Proving Temple's hypothesis for ¹A₁, ³B₂ and ¹B₂ in Li₂H₂⁶⁺ (centred triangle, R = 1.25 bohr)

Two electrons move in the continuum around fixed nuclei: Li(1), Li(2) and H(2) form an equilateral triangle, at a distance R from H(1) at its centre, where R = 1.25. In atomic units Ĥ = h₁ + h₂ + 1/r₁₂, with h = −∇²/2 − 1/r_H(1) − 3/r_Li(1) − 3/r_Li(2) − 1/r_H(2). Energies omit the nuclear repulsion, 1/1.25 + 2·3/1.25 + 2·3/2.165 + 9/2.165 ≈ 12.528. The point group is C2v, with H(1) at (0, 0, 0.31), Li(1) at (0, 1.08, −0.31), Li(2) at (0, −1.08, −0.31) and H(2) at (0, 0, 1.56). In each of the sectors ¹A₁ (totally symmetric), ³B₂ (transforming like y) and ¹B₂, the levels are E₀ ≤ E₁ ≤ …, with each multiplet counted once. How much repulsion must a bound on E₁ keep for Temple's inequality to bound E₀?

Bounds are rounded outwards (lower ones and ρ down, upper ones up). Gaps and widths come from the printed numbers, and the gaps are rounded up.

For a normalized ψ of K symmetrized correlated Gaussians, λ = ⟨Ĥ⟩ is an upper bound and r = (Ĥ − λ)ψ is the residual. If λ < ρ ≤ E₁, then (Ĥ − E₀)(Ĥ − ρ) ≥ 0, which gives Temple's E₀ ≥ λ − ‖r‖²/(ρ − λ). Even with half its kinetic energy, h is certified to stay above −14. So with T the electrons' kinetic energy and any s > 0, Ĥ + c ≥ (T + s)/2 for c = 28 + s/2. Dividing the product by Ĥ + c discounts the residual's short wavelengths, and gives the weighted bound E₀ ≥ λ − μ(ρ + c)/(ρ − λ) for a certified μ ≥ 2⟨r|(T + s)⁻¹|r⟩. Both norms are rounded up far enough to cover the rounding of λ.

The states of h below −1.55 are counted by the eigenvalues above 1 of its Birman–Schwinger kernel. Expanding that in 2024 Sturmians, with a bound on the rest, shows that eigenvalue number 28 is at most 0.989, so there are only 27: 11×a₁ + 7×b₂ + 6×b₁ + 3×a₂. Gaussian orbitals |i⟩ approximate those, and 3×a₁ + 3×b₂ + 2×b₁ + a₂ more, marked °, allow for correlation. Bounds on their residuals prove h ≥ Σ eᵢ|i⟩⟨i| − 1.55(1 − P), where P projects on all 36. These are the main ones used below, with their radius about the centre of charge, their mean inverse distance from each kind of centre (which shows where they sit) and their e:

orbital | √⟨r²⟩ | ⟨1/r_H(1)⟩ | ⟨1/r_Li(1)⟩ | ⟨1/r_H(2)⟩ | e
1a₁ | 1.16 | 0.94 | 1.64 | 0.49 | −7.332
1b₂ | 1.22 | 0.82 | 1.77 | 0.47 | −7.122
2a₁ | 1.09 | 1.58 | 0.92 | 0.83 | −4.878
3a₁ | 1.44 | 0.82 | 0.76 | 0.68 | −3.900
2b₂ | 1.7 | 0.76 | 0.71 | 0.62 | −3.265
4a₁ | 1.9 | 0.72 | 0.60 | 0.72 | −3.257
5a₁ | 2.0 | 0.60 | 0.58 | 0.80 | −2.843
3b₂ | 2.3 | 0.52 | 0.65 | 0.37 | −2.842
6a₁ | 2.4 | 0.65 | 0.51 | 0.46 | −2.440
4b₂ | 2.0 | 0.61 | 0.71 | 0.44 | −2.362
8b₂° | 1.9 | 0.75 | 1.21 | 0.43 | −1.357

Without repulsion a configuration has its bare energy, the sum of its e. A state with an electron outside P is only known to lie above −7.332 − 1.55 = −8.882, a ceiling on every bound from these orbitals. Bazley's projection restores part of the repulsion: by Cauchy–Schwarz, 1/r₁₂ is at least the operator that is (Q r₁₂ Q)⁻¹ on a set Q of configurations and 0 elsewhere, so that replacement lowers every level. A bound is set either by an eigenvalue of the matrix inside Q or by something left outside. Q starts from the lowest two configurations. Each later step adds the lowest one outside if that holds the bound down, and otherwise the one that gains most at that step. The first few give a certificate: with their bare energies D on a diagonal and a rounded matrix M ≥ Q r₁₂ Q, completing squares in D + M⁻¹ − x leaves as many negative ones as there are eigenvalues below x. That is done with the exact M⁻¹ and shown rounded, without terms under 0.0005, and rounding M and x can leave it a little below the table's row for the same configurations. The conclusions use each table's last row, and not these short certificates. Each table also shows how far below λ the two bounds on E₀ fall with that ρ, rounded up.

¹A₁ has 14·15/2 (a₁⊗a₁) + 10·11/2 (b₂⊗b₂) + 8·9/2 (b₁⊗b₁) + 4·5/2 (a₂⊗a₂) = 206 configurations. With K = 256 (88 s), λ = −13.9612615, ‖r‖² = 0.332, s = 5, c = 30.5 and μ = 2.65×10⁻⁶.

added to Q | its bare energy | ρ set by | ρ | ρ − λ | Temple gap | weighted gap
nothing |  | (1b₂)² | −14.244 | −0.2827385 | no bound | no bound
(1a₁)² | −7.332 − 7.332 = −14.664 | Q's matrix | −13.953 | 0.0082615 | 40.2 | 0.0053077
(1b₂)² | −7.122 − 7.122 = −14.244 | Q's matrix | −13.083 | 0.8782615 | 0.379 | 0.0000526
1a₁ 2a₁ | −7.332 − 4.878 = −12.210 | Q's matrix | −13.055 | 0.9062615 | 0.367 | 0.0000511
1b₂ 3b₂ | −7.122 − 2.842 = −9.964 | Q's matrix | −13.044 | 0.9172615 | 0.362 | 0.0000505
(2a₁)² | −4.878 − 4.878 = −9.756 | Q's matrix | −13.037 | 0.9242615 | 0.360 | 0.0000501
1a₁ 5a₁ | −7.332 − 2.843 = −10.175 | Q's matrix | −13.030 | 0.9312615 | 0.357 | 0.0000498
all 206 |  | Q's matrix | −12.895 | 1.0662615 | 0.312 | 0.0000438

In this order it takes one configuration to lift ρ above λ. For the first three, with x = −13.057:

rows of M | rows of M⁻¹, to four decimals | diagonal of D + M⁻¹ − x
1.406  −0.676  0.061 | 0.9212  0.4421  0.0593 | −0.6858
−0.676  1.452  −0.323 | 0.4421  0.9365  0.1886 | −0.2505
0.061  −0.323  1.461 | 0.0593  0.1886  0.7237 | 1.5707

The quadratic form is about 1.571(v₃ + 0.038v₁ + 0.120v₂)² − 0.688(v₁ − 0.632v₂)² + 0.0018v₂². Outside Q nothing is below 1a₁ 3a₁ at −11.232, so E₁ ≥ −13.057, against the table's −13.055.

³B₂ has 14·10 (a₁⊗b₂) + 8·4 (b₁⊗a₂) = 172 configurations. With K = 256 (84 s), λ = −13.9226225, ‖r‖² = 0.315, s = 5, c = 30.5 and μ = 1.55×10⁻⁶.

added to Q | its bare energy | ρ set by | ρ | ρ − λ | Temple gap | weighted gap
nothing |  | 1b₂ 2a₁ | −12.000 | 1.9226225 | 0.164 | 0.0000150
1a₁ 1b₂ | −7.332 − 7.122 = −14.454 | 1b₂ 2a₁ | −12.000 | 1.9226225 | 0.164 | 0.0000150
1b₂ 2a₁ | −7.122 − 4.878 = −12.000 | Q's matrix | −11.384 | 2.5386225 | 0.125 | 0.0000117
2a₁ 3b₂ | −4.878 − 2.842 = −7.720 | Q's matrix | −11.377 | 2.5456225 | 0.124 | 0.0000117
1a₁ 2b₂ | −7.332 − 3.265 = −10.597 | Q's matrix | −11.372 | 2.5506225 | 0.124 | 0.0000117
1a₁ 4b₂ | −7.332 − 2.362 = −9.694 | Q's matrix | −11.368 | 2.5546225 | 0.124 | 0.0000117
1b₂ 4a₁ | −7.122 − 3.257 = −10.379 | Q's matrix | −11.365 | 2.5576225 | 0.124 | 0.0000116
all 172 |  | Q's matrix | −11.329 | 2.5936225 | 0.122 | 0.0000115

Dropping the repulsion already gives ρ > λ. For the first three, with x = −11.378:

rows of M | rows of M⁻¹, to four decimals | diagonal of D + M⁻¹ − x
2.108  −0.254  −0.009 | 0.4835  0.0751  0.0086 | −2.5925
−0.254  1.660  −0.225 | 0.0751  0.6216  0.0569 | −0.0004
−0.009  −0.225  2.469 | 0.0086  0.0569  0.4102 | 4.0682

The quadratic form is about 4.068(v₃ + 0.002v₁ + 0.014v₂)² − 2.593(v₁ − 0.029v₂)² + 0.0010v₂². Outside Q nothing is below 1b₂ 3a₁ at −11.022, so E₁ ≥ −11.378, against the table's −11.377.

¹B₂ has 14·10 (a₁⊗b₂) + 8·4 (b₁⊗a₂) = 172 configurations. With K = 256 (82 s), λ = −12.7817134, ‖r‖² = 0.343, s = 5, c = 30.5 and μ = 4.73×10⁻⁶.

added to Q | its bare energy | ρ set by | ρ | ρ − λ | Temple gap | weighted gap
nothing |  | 1b₂ 2a₁ | −12.000 | 0.7817134 | 0.439 | 0.0001120
1a₁ 1b₂ | −7.332 − 7.122 = −14.454 | 1b₂ 2a₁ | −12.000 | 0.7817134 | 0.439 | 0.0001120
1b₂ 2a₁ | −7.122 − 4.878 = −12.000 | Q's matrix | −11.286 | 1.4957134 | 0.230 | 0.0000608
1a₁ 2b₂ | −7.332 − 3.265 = −10.597 | Q's matrix | −11.273 | 1.5087134 | 0.228 | 0.0000603
1a₁ 4b₂ | −7.332 − 2.362 = −9.694 | Q's matrix | −11.264 | 1.5177134 | 0.226 | 0.0000600
1a₁ 8b₂° | −7.332 − 1.357 = −8.689 | Q's matrix | −11.255 | 1.5267134 | 0.225 | 0.0000597
1b₂ 6a₁ | −7.122 − 2.440 = −9.562 | Q's matrix | −11.249 | 1.5327134 | 0.224 | 0.0000595
all 172 |  | Q's matrix | −11.196 | 1.5857134 | 0.217 | 0.0000576

Dropping the repulsion already gives ρ > λ. For the first three, with x = −11.275:

rows of M | rows of M⁻¹, to four decimals | diagonal of D + M⁻¹ − x
0.756  −0.202  −0.040 | 1.3782  0.1964  0.0561 | −1.8008
−0.202  1.493  −0.264 | 0.1964  0.7146  0.1030 | −0.0104
−0.040  −0.264  1.908 | 0.0561  0.1030  0.5395 | 1.2175

The quadratic form is about −1.801(v₁ − 0.109v₂ − 0.031v₃)² + 1.219(v₃ + 0.089v₂)² + 0.0012v₂². Outside Q nothing is below 1b₂ 3a₁ at −11.022, so E₁ ≥ −11.275, against the table's −11.273.

Below, E₀ is enclosed by λ and the smallest gap. Separate Ritz calculations bound E₁ from above. The width of E₀'s enclosure is given relative to the ionization energy (the ion's ground energy, from a separate trial function, less this level's upper bound: −7.317 + 13.961 = 6.644 for ¹A₁, −7.317 + 13.922 = 6.605 for ³B₂, −7.317 + 12.781 = 5.464 for ¹B₂).

sector | leading configurations of E₀ → E₁ (uncertified) | E₀ | width | E₁ | E₁ − E₀
¹A₁ | (1a₁)² (67%) → (1b₂)² (63%) | [−13.9613053, −13.9612615] | 0.00066% | [−12.895, −12.722] | [1.066, 1.240]
³B₂ | 1a₁ 1b₂ (over 99%) → 1b₂ 2a₁ (98%) | [−13.9226340, −13.9226225] | 0.00017% | [−11.329, −11.288] | [2.593, 2.635]
¹B₂ | 1a₁ 1b₂ (94%) → 1b₂ 2a₁ (89%) | [−12.7817710, −12.7817134] | 0.0011% | [−11.196, −11.105] | [1.585, 1.677]

The second Ritz value of ψ's Gaussians, −11.281 in ³B₂ and −11.101 in ¹B₂, is above E₁ and would be a false ρ. The lowest triplet is ³B₂, as the same methods give ³A₁ ≥ −11.526, ³B₁ ≥ −10.534 and ³A₂ ≥ −10.332.